Testing a local energy with a kink for a quartic potential on the line

(a) A particle on the line has H = −d²/dx² + V with V = 2x⁴ (ħ²/2m = 1). E₀ is its lowest energy. It is claimed that ξ = exp(3|x|/2 − 41x²/20 + 7|x|³/15) has Hξ/ξ ≥ C = 44/25 for x ≠ 0, and hence that E₀ ≥ C. Check the argument and its conclusion.
(b) As in (a), with V = 9x⁴, ξ = exp(3|x|/2 − 8x²/3 + 4|x|³/9) and C = 37/12.

Bounds are rounded outwards (lower ones down, upper ones up). Gaps and percentages come from the rounded numbers as printed.

(a) The ground state has no node, so work among even states. By symmetry all formulas are written for x > 0.

With W = −ξ′/ξ = −7x²/5 + 41x/10 − 3/2 and U = V + W′ − W²,
  W′ = 41/10 − 14x/5 and W² = 49x⁴/25 − 287x³/25 + 2101x²/100 − 123x/10 + 9/4
  U = x⁴/25 + 287x³/25 − 2101x²/100 + 19x/2 + 37/20
  U − 44/25 = x(x − 11/12)²(x/25 + 1733/150) + (11/80)(x − 4/5)² + 259x/21600 + 1/500 ≥ 0
so the premise is right. But W jumps from 3/2 to −3/2 at the origin, which adds −3δ(x) to U. The argument proves only H + 3δ(x) ≥ 44/25.

The state ψ = e^(−ax²/2) has ⟨xⁿ⁺²⟩/⟨xⁿ⟩ = (n + 1)/(2a), and kinetic energy a/2. So ⟨H⟩ = a/2 + 3/(2a²), which has a minimum near a = 1.82, and a = 2 gives E₀ ≤ 1 + 3/8 = 11/8 = 1.375. That is less than C, so the conclusion is false.

A valid lower bound. For real W(x), integrating ‖ψ′ + Wψ‖² by parts gives H = A†A + U, with A = d/dx + W and U = V + W′ − W² (W(0) = 0 leaves no boundary term). As A†A ≥ 0, E₀ ≥ inf U, and a number lies under U if the difference can be written with no negative term. With W = bx² + ax, U = (2 − b²)x⁴ − 2abx³ − a²x² + 2bx + a, and inf U is largest near a = 1.19 and b = 0.500. For W = 2x²/5 + 6x/5,
  W′ = 4x/5 + 6/5 and W² = 4x⁴/25 + 24x³/25 + 36x²/25
  U = 46x⁴/25 − 24x³/25 − 36x²/25 + 4x/5 + 6/5
  U − 183/160 = x(x − 3/4)²(46x/25 + 9/5) + (9/40)(x − 1/2)² + x/80 ≥ 0
so E₀ ≥ 183/160 > 1.143.

So 1.143 ≤ E₀ ≤ 1.375, a gap of 17% of the zero-point energy. Numerically (uncertified) E₀ ≈ 1.3360. On the same scale the lower bound misses it by 14%, and the upper by 2.9%. C = 1.76 lies above the numerical E₀ by 32% of that scale.

(b) With W = −ξ′/ξ = −4x²/3 + 16x/3 − 3/2 and U = V + W′ − W²,
  W′ = 16/3 − 8x/3 and W² = 16x⁴/9 − 128x³/9 + 292x²/9 − 16x + 9/4
  U = 65x⁴/9 + 128x³/9 − 292x²/9 + 40x/3 + 37/12
  U − 37/12 = 65x⁴/9 + 128x³/9 − 292x²/9 + 40x/3 = x(x − 2/3)²(65x/9 + 178/135) + (338/15)x(x − 88/117)² ≥ 0
so the premise is right. But W jumps from 3/2 to −3/2 at the origin, which adds −3δ(x) to U. The argument proves only H + 3δ(x) ≥ 37/12.

The state ψ = e^(−ax²/2) has ⟨xⁿ⁺²⟩/⟨xⁿ⟩ = (n + 1)/(2a), and kinetic energy a/2. So ⟨H⟩ = a/2 + 27/(4a²), which has a minimum near a = 3.00, and a = 3 gives E₀ ≤ 3/2 + 3/4 = 9/4 = 2.25. That is less than C, so the conclusion is false.

A valid lower bound. With W = bx² + ax, U = (9 − b²)x⁴ − 2abx³ − a²x² + 2bx + a, and inf U is largest near a = 1.97 and b = 1.06. For W = x² + 2x,
  W′ = 2x + 2 and W² = x⁴ + 4x³ + 4x²
  U = 8x⁴ − 4x³ − 4x² + 2x + 2
  U − 23/12 = 8x⁴ − 4x³ − 4x² + 2x + 1/12 = x(x − 5/8)²(8x + 6) + (3/8)(x − 11/24)² + 7/1536 ≥ 0
so E₀ ≥ 23/12 > 1.91.

So 1.91 ≤ E₀ ≤ 2.25, a gap of 15% of the zero-point energy. Numerically (uncertified) E₀ ≈ 2.206. On the same scale the lower bound misses it by 13%, and the upper by 2.0%. C ≈ 3.083 lies above the numerical E₀ by 40% of that scale.